Necessary and sufficient conditions for the Woods–Saxon well of radius 2 to bind

In the continuum in three dimensions, H = −∇² − g v(r) (ħ = 1, mass ½), with v(r) = 1/(1 + e^(r − 2)). For angular momenta ℓ = 0, 1, 2, 3, 6, 7 and 12, bound the coupling at which the first bound state appears.

Bounds and their coefficients are rounded outwards (lower bounds down, sufficient couplings up). The table of lower bounds and the errors come from the printed numbers.

With t = ln r and λ = ℓ + ½, a sector binds exactly when some w(t), which stands for √r times the radial function, has ∫(w′² + λ²w²) dt < g∫q w² dt, where q = r²v. Hölder's inequality and the sharp Sobolev inequality on the line then require g^p I(p) ≥ C(2λ)^(2p−1), with I(p) = ∫q^p dt and C = p^p Γ(p)²/((p − 1)^(p−1) Γ(2p)) (Glaser–Martin–Grosse–Thirring). p = 1 is Bargmann's condition.

I(1) = ∫ r/(1 + e^(r − 2)) dr ≈ 3.51392, so g ≥ 0.56916λ
I(5/4) = ∫ r^(3/2)/(1 + e^(r − 2))^(5/4) dr ≈ 3.85350, so g ≥ 0.87635λ^(6/5)
I(3/2) = ∫ r²/(1 + e^(r − 2))^(3/2) dr ≈ 4.33703, so g ≥ 0.96025λ^(4/3)
I(2) = ∫ r³/(1 + e^(r − 2))² dr ≈ 5.76028, so g ≥ 0.96222λ^(3/2)
I(3) = ∫ r⁵/(1 + e^(r − 2))³ dr ≈ 11.2390, so g ≥ 0.86205λ^(5/3)
I(4) = ∫ r⁷/(1 + e^(r − 2))⁴ dr ≈ 23.4565, so g ≥ 0.77969λ^(7/4)
I(6) = ∫ r¹¹/(1 + e^(r − 2))⁶ dr ≈ 112.227, so g ≥ 0.67933λ^(11/6)
p → ∞ is Hardy's bound. q peaks at r ≈ 2.85, where dq/dr = 2r/(1 + e^(r − 2)) − r²e^(r − 2)/(1 + e^(r − 2))² vanishes, and q ≤ 8065/3316 gives g ≥ 0.41115λ².

The resulting lower bounds on g are:
ℓ | p = 1 | 5/4 | 3/2 | 2 | 3 | 4 | 6 | ∞
0 | 0.284 | 0.3814 | 0.3810 | 0.340 | 0.271 | 0.231 | 0.190 | 0.102
1 | 0.853 | 1.42 | 1.64 | 1.7677 | 1.694 | 1.58 | 1.42 | 0.925
2 | 1.42 | 2.63 | 3.25 | 3.80 | 3.969 | 3.87 | 3.64 | 2.56
3 | 1.99 | 3.94 | 5.10 | 6.30 | 6.955 | 6.982 | 6.75 | 5.03
6 | 3.69 | 8.28 | 11.6 | 15.9 | 19.5 | 20.63 | 21.009 | 17.3
7 | 4.26 | 9.83 | 14.0 | 19.7 | 24.7 | 26.50 | 27.312 | 23.1
12 | 7.11 | 18.1 | 27.8 | 42.5 | 58.0 | 64.7 | 69.6 | 64.2

As v never rises, the s wave also needs √g ∫√v dr ≥ π/2 (Calogero–Cohn), and ∫√v dr ≈ 3.45077 gives g ≥ 0.207. Martin's s-wave condition is g² ∫v dr ∫r²v dr ≥ 1. Here ∫v dr ≈ 2.12693 and ∫r²v dr ≈ 9.51267, so g ≥ 0.222.

Any trial w gives a sufficient coupling, the left side's integral over the right's. Calogero's has a kink at r = R, and the Sobolev optimizers are smooth.
ℓ = 0: √min(r/R, R/r) with R = 2.6 gives 1/2.2863, or 0.438. √sech(ln(r/2.4)) gives (3π/8)/3.01693, or 0.3905.
ℓ = 1: min(r/R, R/r)^(3/2) with R = 2.7 gives 3/1.2844, or 2.34. sech(3 ln(r/2.6)/2) gives 4/2.24692, or 1.7803.
ℓ = 2: min(r/R, R/r)^(5/2) with R = 2.8 gives 5/0.87061, or 5.75. sech²(5 ln(r/2.7)/4) gives 8/2.00285, or 3.9944.
ℓ = 3: min(r/R, R/r)^(7/2) with R = 2.8 gives 7/0.65206, or 10.74. sech³(7 ln(r/2.7)/6) gives (64/5)/1.81914, or 7.037.
ℓ = 6: min(r/R, R/r)^(13/2) with R = 2.8 gives 13/0.36643, or 35.5. sech⁵(13 ln(r/2.8)/10) gives (6656/231)/1.36879, or 21.051.
ℓ = 7: min(r/R, R/r)^(15/2) with R = 2.9 gives 15/0.31894, or 47.1. sech⁵(3 ln(r/2.8)/2) gives (2560/77)/1.21474, or 27.370.
ℓ = 12: min(r/R, R/r)^(25/2) with R = 2.9 gives 25/0.19332, or 129.4. sech⁸(25 ln(r/2.8)/16) gives (163840/2431)/0.944979, or 71.321.

A validated node count gives the true thresholds, and relative errors are measured from the middle of its interval. The table has them for the better upper bound and for the best finite p above. Its last columns share out the latter's loss, unless that is negligible, between the two inequalities, in the true state (uncertified).
ℓ | between | upper bound's error | p | its error | Hölder's share | Sobolev's
0 | 0.38775 and 0.38776 | 0.71% | 5/4 | 1.6% | 70% | 30%
1 | 1.77735 and 1.77736 | 0.17% | 2 | 0.54% | 78% | 22%
2 | 3.98570 and 3.98571 | 0.22% | 3 | 0.42% | 71% | 29%
3 | 7.0145 and 7.0146 | 0.32% | 4 | 0.46% | 63% | 37%
6 | 21.0310 and 21.0311 | 0.095% | 6 | 0.10% | 67% | 33%
7 | 27.3473 and 27.3474 | 0.083% | 6 | 0.13% | 65% | 35%
12 | 71.2624 and 71.2625 | 0.082% | 6 | 2.3% | 54% | 46%